Weighted clusters for the transverse-field Ising antiferromagnet on the square-kagome lattice with centred squares, J = (1, 1, 1), h = 0.6

Spins 1/2 with Pauli matrices X, Y, Z sit on the infinite square-kagome lattice with centred squares. Its 2D cell has seven sites (A1 to A4, B1, B2, C), and B1(0,−1) is B1 shifted by (0,−1) cells. Each cell's 16 bonds form three symmetry classes:
class 1, J₁ = 1: A1–B1, A1–B2, A2–B1(0,−1), A2–B2(1,0), A3–B1(0,−1), A3–B2, A4–B1, A4–B2(1,0) (making a connected net)
class 2, J₂ = 1: A1–A3, A1–A4, A2–A3, A2–A4 (making squares)
class 3, J₃ = 1: A1–C, A2–C, A3–C, A4–C (spokes, making four-arm stars)
H = Σ J ZᵢZⱼ − h Σ Xᵢ counts each bond once, with h = 0.6. Bound the ground-state energy per site, e.

Bounds are rounded outwards (lower ones down, upper ones up). Gaps and percentages come from the printed numbers.

Let z₁, z₂, z₃ be the means of ⟨ZZ⟩ over each class and x(A), x(B), x(C) those of ⟨X⟩ over each letter's sites. Then e = (8/7)z₁ + (4/7)z₂ + (4/7)z₃ − (12/35)x(A) − (6/35)x(B) − (3/35)x(C). A site's X term anticommutes with its half of its bonds, of norm 2.5 at an A site, 2 at a B site and 2 at a C site. Their squares add, so e ≥ −(4/7)√(0.6² + 2.5²) − (2/7)√(0.6² + 2²) − (1/7)√(0.6² + 2²) ≥ −2.3641.

Any state bounds e from above. These repeat a unit along the given cell vectors, perhaps with commuting or disjoint gates on top, so that interval arithmetic can evaluate them on the infinite lattice.
optimized unit | repeated by | e ≤
seven unentangled spins | (1,0) (0,1) | −1.2509
seven spins with 16 commuting gates exp(−iθSᶻSᶻ), one a bond, in local axes | (1,0) (0,1) | −1.2558
one 14-site cluster | (1,1) (1,−1) | −1.2555
one 14-site cluster joined by three 4-site gates | (1,0) (0,2) | −1.2561

For Anderson's cluster bound, spread one cell's total couplings, 8 for z₁, 4 for z₂, 4 for z₃, −2.4 for x(A), −1.2 for x(B) and −0.6 for x(C), over the matching terms in a cluster, to make an operator W. Averaged over its symmetry copies, ⟨W⟩ = 7e in the ground state, so e ≥ λ/7 for its lowest eigenvalue λ. The weights can be tuned, and other terms added with weights that cancel over equivalent places, since neither changes that average. These are five of 38 clusters tried with tuned weights, each the best trade-off of bound and simplicity in its size range, except III, picked as a weaker contrast:
I, A1 with its five neighbours: A1, C, A3, A4, B1, B2
II, a triangle with three of its five neighbours and two further sites: A1, A4, C, B1, A2, A3, A2(0,1), A3(0,1)
III, a class-3 bond with two of its five neighbours and four further sites: A1, C, B1, B2, A3(0,1), A4(−1,0), A1(−1,0), A1(0,1)
IV, B1 with its four neighbours and six further sites: B1, A1, A4, A2(0,1), A3(0,1), C, C(0,1), A2, A3, A1(0,1), A4(0,1)
V, A1 with its five neighbours and seven further sites: A1, C, A2, A3, A4, B1, B2, B1(0,−1), B2(1,0), A3(0,1), A4(−1,0), A2(−1,0), A2(0,1)

The table has certified lower bounds on e, with the number of free weights in brackets. The gap is from a row's best bound to the best trial state's energy, relative to that energy's magnitude, 1.2561.
cluster | sites | bonds by class | equal weights | tuned weights | added pair terms | added three-site terms | gap | seconds
I | 6 | 4+2+3 | −1.2644 | −1.2613 (3) | −1.2604 (7) | −1.2601 (18) | 0.32% | 0.3
II | 8 | 4+5+4 | −1.4218 | −1.2582 (7) | −1.2573 (17) | −1.2570 (56) | 0.072% | 3
III | 8 | 4+2+1 | −2.3319 | −2.3258 (3) | −2.3258 (5) | −2.3258 (7) | 85% | 0.2
IV | 11 | 4+8+8 | −1.5505 | −1.2573 (4) | −1.2567 (10) | −1.2566 (33) | 0.040% | 7
V | 13 | 12+6+4 | −1.3227 | −1.2570 (14) | not run | not run | 0.072% | 13
On IV, tuned weights close 99.6% of the gap from −1.5505, added pair terms 0.20% and added three-site terms 0.034%. The 6 sites of I beat the 8 of III by 1.0657.

Number the sites of II from 1 to 8. Each row's terms share its weight evenly.
for | terms | equal weight | mean in a ground state of that W | tuned weight
z₁ | 1–4, 2–4 | 4 | −0.958 | 4.71
z₁ | 4–7, 4–8 | 4 | −0.934 | 3.29
z₂ | 1–2 | 0.8 | 0.941 | 1.6
z₂ | 1–6, 2–5 | 1.6 | 0.028 | 1.2
z₂ | 5–6 | 0.8 | −0.665 | 0.12
z₂ | 7–8 | 0.8 | 0.892 | 1.08
z₃ | 1–3, 2–3 | 2 | −0.914 | 2.61
z₃ | 3–5, 3–6 | 2 | −0.062 | 1.39
x(A) | 1, 2 | −0.8 | 0.226 | −1.76
x(A) | 5, 6 | −0.8 | 0.728 | 0
x(A) | 7, 8 | −0.8 | 0.326 | −0.64
x(B) | 4 | −1.2 | 0.162 | −1.2
x(C) | 3 | −0.6 | 0.324 | −0.6
Equal weights let z₂ be −0.665 on 5–6 but 0.941 on the equivalent 1–2. Tuning gives these two terms the weights 0.12 and 1.6, and both means become 0.720 in a mixture of the tuned W's lowest states. With these rounded weights, interval Cholesky factorization proves W ≥ −8.8075, so e ≥ −1.2583. The table's −1.2582 comes from a separate certificate, with the weights tuned to seven decimals.

That optimum still tells apart operators that the lattice makes equivalent. Added terms equalize the set below, the best of up to four tried, using three of the ten further free weights.
added terms | mean beforehand | weight
Y₁Y₂ | 0.064 | 0.03
Y₁Y₆, Y₂Y₅ | 0.051 | −0.274
Y₅Y₆ | 0.057 | 0.048
Y₇Y₈ | 0.084 | 0.196
The 13 earlier weights are now 4.691, 3.309, 1.863, 0.083, 0.534, 1.52, 2.711, 1.289, −2.096, −0.091, −0.213, −1.2, −0.6. With this rounding, W ≥ −8.8032, so e ≥ −1.2576, a gain of 0.0007. The table's −1.2573 comes from a separate certificate, with all 17 free weights tuned to seven decimals.

The best lower bound is the table's entry for IV with added three-site terms, whose certificate isn't printed. So −1.2566 ≤ e ≤ −1.2561. Diagonalizing 14 sites with periods (1,1) (1,−1) gives an uncertified −1.2562.

Retuning cluster IV, without added terms, at other values of h gives these bounds, beside some of its uncertified means:
h | e ≥ | x(A) | x(B) | x(C)
0 | −1.1429 | 0.00 | 0.00 | 0.00
0.2 | −1.1563 | 0.19 | 0.05 | 0.05
0.4 | −1.1952 | 0.36 | 0.11 | 0.11
0.8 | −1.3421 | 0.61 | 0.31 | 0.30
1 | −1.4520 | 0.73 | 0.47 | 0.48
1.4 | −1.7422 | 0.86 | 0.71 | 0.79
Used as a trial state at another h, the original ground state has energy e + (−(4/7)x(A) − (2/7)x(B) − (1/7)x(C))(h − 0.6), which can't be below that row's bound. Since e ≤ −1.2561, h = 0.8 gives (4/7)x(A) + (2/7)x(B) + (1/7)x(C) ≤ (−1.3421 + 1.2561)/(−0.2) ≤ 0.430 and h = 0.4 gives (4/7)x(A) + (2/7)x(B) + (1/7)x(C) ≥ (−1.1952 + 1.2561)/0.2 ≥ 0.304.